Ground-state bootstrap of a double well coupled to a harmonic mode

On the whole of ℝ², with ħ = 1, H = 0.5p_x² + 0.25p_y² + V and
  V = 0.25(x² − 2)² − x + 2(y − x)².
Bound the ground energy E₀ on both sides.

Bounds, including derived ones, are rounded outwards (lower ones down, upper ones up). Widths, growth factors and percentages come from the printed numbers, and keep two significant digits.

Expanded, V = 0.25x⁴ + x² − 4xy + 2y² − x + 1. The partial derivatives of V are
  V_x = x³ + 2x − 4y − 1
  V_y = −4x + 4y
Stationarity, ⟨[H, O]⟩ = 0, gives
  O = xp_x: ⟨p_x²⟩ = ⟨x⁴⟩ + 2⟨x²⟩ − 4⟨xy⟩ − ⟨x⟩
  O = yp_y: ⟨p_y²⟩ = −8⟨xy⟩ + 8⟨y²⟩
  O = p_x: ⟨x³⟩ + 2⟨x⟩ − 4⟨y⟩ − 1 = 0
  O = p_y: −4⟨x⟩ + 4⟨y⟩ = 0
So E₀ = ⟨ε⟩, with ε = 0.75x⁴ + 2x² − 8xy + 4y² − 1.5x + 1.

Every state has ⟨O†O⟩ ≥ 0, and the ground state also has ⟨O†[H, O]⟩ ≥ 0, as O cannot lower its energy. For O = ∂_x + W, with a polynomial W, these are ⟨P⟩ ≥ 0 and ⟨N⟩ ≥ 0, where
  P = xV_x + W² − W_x, N = ½V_xx − 2WV_x + 0.5W_x² + 0.25W_y², and likewise in the other variables, with their own ⟨p²⟩ from above as the first term of P.

From below:
  O = ∂_x − 1.5 + 1.1x − 0.99y + 0.59x²: P₁ = 1.3481x⁴ + 1.298x³ − 1.1682x²y + 1.44x² − 6.178xy + 0.9801y² − 5.48x + 2.97y + 1.15
  O = ∂_y − 1.2 − 2.4x + 2.5y + 0.48x²: P₂ = 0.2304x⁴ − 2.304x³ + 2.4x²y + 4.608x² − 20xy + 14.25y² + 5.76x − 6y − 1.06
  ε − 0.503P₁ − 0.245P₂ + 0.012V_x + 0.004V_y = 0.0154577x⁴ − 0.076414x³ − 0.0003954x²y + 0.14672x² + 0.007534xy + 0.0157597y² − 0.14676x − 0.05591y + 0.66925
This equals 0.565 + vᵀGv, where the positive pivots of G's Gaussian elimination show that it is a sum of squares:
  v = (y, x², x, 1), G = [0.0157597, −0.0001977, 0.003767, −0.027955; −0.0001977, 0.0154577, −0.038207, 0.02; 0.003767, −0.038207, 0.10672, −0.07338; −0.027955, 0.02, −0.07338, 0.10425], pivots ≈ 0.016, 0.015, 0.012, 0.0012
Hence E₀ ≥ 0.565.

Give weight 1 to x and weight 2 to y and each momentum. Both conditions, for all O up to a total weight, and stationarity, for products of two such O, form a semidefinite program in the moments. Its least and greatest ⟨H⟩ bound E₀, and its duals are checked exactly. The width between the bounds is relative to the zero-point energy, E₀ − min V ≈ 2.10.

constraints | free moments | lower | upper | width | seconds
⟨V⟩ with position moments only | 8 | −1.5226 | none | — | 0.01
weight 2, without ⟨O†[H, O]⟩ ≥ 0 | 6 | 0.5742 | none | — | 0.01
weight 2 (6 operators) | 7 | 0.5742 | 2.18 | 0.76 | 0.02
weight 3 (10 operators) | 15 | 0.57966 | 0.75 | 0.081 | 0.04
weight 4 (20 operators) | 24 | 0.57999157 | 0.5800007 | 4.3×10⁻⁶ | 0.1
weight 5 (30 operators) | 42 | 0.57999175 | 0.57999184 | 4.3×10⁻⁸ | 0.4

Trial states give E₀ ≤ 0.72 (Hartree product) and E₀ ≤ 0.57999176 (44 oscillator states a variable). The bootstrap's upper bound passes the first at weight 4.

With constraints left out at weight 4, each bound's distance from the opposite end of the best interval, [0.57999175, 0.57999176], grows by the factor in brackets:

restriction | lower | upper
momenta appear in no product | 0.57937 (×3300) | 1.98 (×1.6×10⁵)
no product of two momenta | 0.579977 (×78) | 0.58041 (×47)
no O above weight 2 mixes variables | 0.579971 (×110) | 0.595 (×1700)
⟨O†[H, O]⟩ ≥ 0 only to weight 3, stationarity kept | 0.57971 (×1500) | 0.69 (×12000)
⟨O†O⟩ only to weight 3 | 0.579971 (×110) | 0.5856 (×630)

The same constraints bound other means. The further columns are uncertified.

mean of | certified at weight 4 | a loose optimum at weight 2, without ⟨O†[H, O]⟩ ≥ 0 | Hartree product state
x | [1.44152, 1.44154] | 1.44 | 1.48
y | [1.44152, 1.44154] | 1.44 | 1.48
x² | [2.28892, 2.28894] | 2.28 | 2.35
y² | [2.31800, 2.31803] | 2.31 | 2.35
xy | [2.16480, 2.16483] | 2.16 | 2.18
x⁴ | [6.94781, 6.94787] | 6.92 | 6.98
p_x² | [1.42490, 1.42492] | 1.41 | 1.49

The covariance of x and y is in [0.08676, 0.08686], so they are correlated. A Gaussian with variances 0.17 and 0.18, centred at (1.5, 1.5), gives E₀ ≤ 0.724, above the best upper bound by 6.9% of the zero-point energy. The harmonic approximation min V + ½Σω, with min V ≈ −1.5225 and ω ≈ 1.043, 3.281, gives 0.6395, which is provably too high.